The hyperfine ground state of a colour centre with 7 nuclei

A spin 1/2, S₁, has H = Σ A S₁·I (model values, MHz) with 1 × ²⁹Si (I = 1/2, A = 40), 3 × ¹³C (I = 1/2, A = 30) and 3 × ¹³C (I = 1/2, A = 1). Bound the lowest energy E₀.

Bounds are rounded outwards (lower ones down, upper ones up), term by term in the sums for δ. Errors come from the printed bounds.

E₀ is at least the sum of the minima of H's parts, and for spins a ≤ b a dot product lies between −a(b+1) and ab. Nucleus by nucleus, E₀ ≥ −40×(1/2)×(1/2 + 1) − 3×30×(1/2)×(1/2 + 1) − 3×1×(1/2)×(1/2 + 1) = −99.75.

Call the groups' total spins S₂ to S₄. A star of bonds has no sign problem, so by Perron–Frobenius the ground state has each at its largest size, K = 1/2 for S₂, 3×1/2 = 3/2 for S₃ and 3×1/2 = 3/2 for S₄. Lieb–Mattis gives its total spin, S = |1/2 + 3/2 + 3/2 − 1/2| = 3. The collinear state gives E₀ ≤ −(1/2)×(40×1/2 + 30×3/2 + 1×3/2) = −33.25, and group by group E₀ ≥ −40×(1/2)×(1/2 + 1) − 30×(1/2)×(3/2 + 1) − 1×(1/2)×(3/2 + 1) = −68.75.

Slice the couplings into nested layers, each with one coupling to a sum of spins S(…):
  10 S₁·S₂ ≥ −10×(1/2)×(1/2 + 1) = −7.5
  29 S₁·S(2,3) ≥ −29×(1/2)×(2 + 1) = −43.5
  S₁·S(2,3,4) ≥ −1×(1/2)×(7/2 + 1) = −2.25
So E₀ ≥ −53.25.

For spin 1/2 and A > 0 the ground state has every group up and the central spin down, mixed with single flip-flops. Its energy is −ΣAK/2 − δ, where the secular equation reads δ = Σ A²K/(2ΣAK + 2δ − A). Here 2ΣAK = 133 and A²K = 40²×1/2 = 800, 30²×3/2 = 1350, 1²×3/2 = 1.5. The right side falls with δ, so upper and lower bounds alternate, starting from half the largest A:
  δ ≤ 20 gives δ ≥ 800/133 + 1350/143 + 1.5/172 ≥ 6.01 + 9.44 + 0.008 = 15.458
  δ ≥ 15.458 gives δ ≤ 800/123.916 + 1350/133.916 + 1.5/162.916 ≤ 6.46 + 10.09 + 0.01 = 16.56
  δ ≤ 16.56 gives δ ≥ 800/126.12 + 1350/136.12 + 1.5/165.12 ≥ 6.343 + 9.917 + 0.009 = 16.269
  δ ≥ 16.269 gives δ ≤ 800/125.538 + 1350/135.538 + 1.5/164.538 ≤ 6.373 + 9.961 + 0.01 = 16.344
So E₀ ≥ −(133/4 + 16.344) = −49.594, and E₀ ≤ −49.519.

From above, couple spins of sizes a and b to c (a ⊗ b → c), step by step. In a coupled state Sᵢ acts as gᵢS(X) (projection theorem), with g = 1 at first. Joining X to Y adds the energy G times the product S(X)·S(Y), where G = Σ A gᵢgⱼ over the bonds between them:
  Align S(2,3) to 2: g = 1/4 for spin 1/2 and 3/4 for spin 3/2.
  S₁ with S(2,3), 1/2 ⊗ 2 → 3/2: product (3.75 − 0.75 − 6)/2 = −1.5, G = 40×(1/4) + 30×(3/4) = 32.5, energy −48.75; g scales by (0.75 − 1.5)/3.75 = −1/5 and 6/5.
  S(1,2,3) with S₄, 3/2 ⊗ 3/2 → 3: product (12 − 3.75 − 3.75)/2 = 2.25, G = 1×(−1/5) = −0.2, energy −0.45.
So E₀ ≤ −48.75 − 0.45 = −49.2, with S = 3.

Diagonalizing 4 states certifies −49.578 ≤ E₀ ≤ −49.577 MHz. Measured from the upper end, and relative to the 16.327 that it gains below the collinear state, the errors are 307% for nuclei, 117% for groups, 22% for layers, 0.10% for δ's lower bound on E₀ and 2.3% for the coupled state. At total Sᶻ = 3, ⟨Sᶻ⟩ ≈ −0.301 for S₁, 0.419 for S₂, 1.382 for S₃ and 1.500 for S₄.